The mean square radius and kinetic energy of a particle in an exponential well, for l = 1

One particle moves in the 3D continuum with H = −½∇² + V, where V = −6 exp(−r). Its lowest state with angular momentum l = 1 is ψ, with energy E₀. Enclose the mean square radius ⟨r²⟩ and the kinetic energy ⟨T⟩, using trial functions that are r exp(−κr) times a polynomial of n terms. Bounds are rounded outwards. Widths are taken from the printed bounds; other table entries, intermediate steps and diagnostics use unrounded values.

The bound τ is rounded up, except where it multiplies another number. The table's energies E and the margin after “within” are rounded up too.

Since r exp(−r) ≤ 1/e < 3/8, V ≥ −9/(4r), and the second l = 1 level is at least that Coulomb problem's, β = −9/32.

Take the radial trial function φ = (1 + 2r)g, with g = r exp(−7r/4). Averages over the density g²r² are [rᵏ exp(−μr)] = (16807/768)(k + 4)!/(7/2 + μ)^(k + 5). Hφ = hg, with h = −1/(2r) + 287/32 − 49r/16 + (−6 − 12r) exp(−r). The squared norm is 1 + 40/7 + 480/49 = 809/49, while [(1 + 2r)h] ≈ −7/16 + 255/32 + 85/4 − 15 − 1.707768 − 7.590081 − 10.12011 ≈ −5.63671 and [h²] ≈ 1.96774. So E ≈ −0.34141, which before rounding leaves the variance σ² ≈ 0.0026241. By Temple and Eckart, φ's angle to ψ has tan θ ≤ τ = σ/(β − E) = 0.051226/0.060157 ≈ 0.85154.

A small angle alone does not bound an unbounded A. But expanding ⟨ψ|A|φ⟩ about either state shows that their means differ by at most τ(Δ + Δ_ψ), where Δ and Δ_ψ are the standard deviations of A in φ and ψ. For A = r², φ has ⟨A⟩ = 22920/5663 ≈ 4.047 and ⟨A²⟩ ≈ 27.580, so Δ = 3.347. The gap limits ψ's spread: Aψ's excited part has the energy ½⟨A′²⟩, so Δ_ψ² ≤ ⟨A′²⟩/(2(β − E)) = 33.25⟨r²⟩. The unknown X = ⟨r²⟩ then obeys X ≤ 6.897 + 4.910√X, so X ≤ 36.61. From below, A ≥ 0 is enough (Weinhold): ⟨A⟩ ≥ ⟨ψ|A|φ⟩²/4.047 ≥ (4.047 − 0.8515×3.347)²/(4.047(1 + τ²)) ≈ 0.2054.

Take A = T. For l = 1, the kinetic energy T obeys T/2 − 9/(4r) ≥ −81/64, so T ≤ 2(H + 81/64). The error δ = φ − ψ cos θ has ‖δ‖² ≤ τ²/(1 + τ²) = 0.4204 and, by Temple, ⟨δ|H − E₀|δ⟩ = E − E₀ ≤ σ²/(β − E) = 0.04363. So ⟨δ|T|δ⟩ ≤ 2(0.0436 + 0.420×0.9242) < 0.865. In φ, ⟨A⟩ = 21609/25888 ≈ 0.8347, and since √⟨A⟩ is a norm, cos θ √⟨A⟩ in ψ is within 0.930 of 0.9136. That gives [0.00, 5.87].

Each row takes the round κ with the least τ, in a range set by a numerical estimate of ⟨r⟩, with round coefficients up to n = 2 and Ritz vectors beyond, all evaluated in exact rationals. The times leave out the search:
n | κ | ms | E | σ | τ | ⟨r²⟩ in φ | in ψ | ⟨T⟩ in φ | in ψ
1 | 6/5 | 0.3 | −0.331508 | 0.249 | 4.96 | 5.208 | [0, 1040] | 0.7200 | [0, 217]
2 | 7/4 | 0.8 | −0.341407 | 0.0512 | 0.852 | 4.047 | [0.2, 36.7] | 0.8347 | [0.00, 5.87]
3 | no smaller τ found | – | – | – | – | – | – | – | –
4 | 3/2 | 2 | −0.343275 | 0.0193 | 0.311 | 4.293 | [1.9, 11.6] | 0.8304 | [0.24, 1.94]
6 | 6/5 | 4 | −0.343310 | 0.0150 | 0.242 | 4.278 | [2.41, 9.47] | 0.8315 | [0.33, 1.64]
8 | 2 | 6 | −0.343359 | 0.00149 | 0.0241 | 4.273 | [4.08, 4.67] | 0.8320 | [0.771, 0.896]
12 | 2 | 13 | −0.343359 | 3.94×10⁻⁵ | 0.000635 | 4.273 | [4.268, 4.284] | 0.8320 | [0.8303, 0.8337]

The last intervals are 0.37% and 0.41% of their middles wide. Finite differences (uncertified) give ⟨r²⟩ = 4.273 and ⟨T⟩ = 0.8320, and the rest of the spectrum from 0, so β keeps 18% of the gap. The worked φ's true tan θ is 0.050, against 0.86. For ⟨r²⟩, the true Δ_ψ is 3.97, against the last row's bound of 11.8.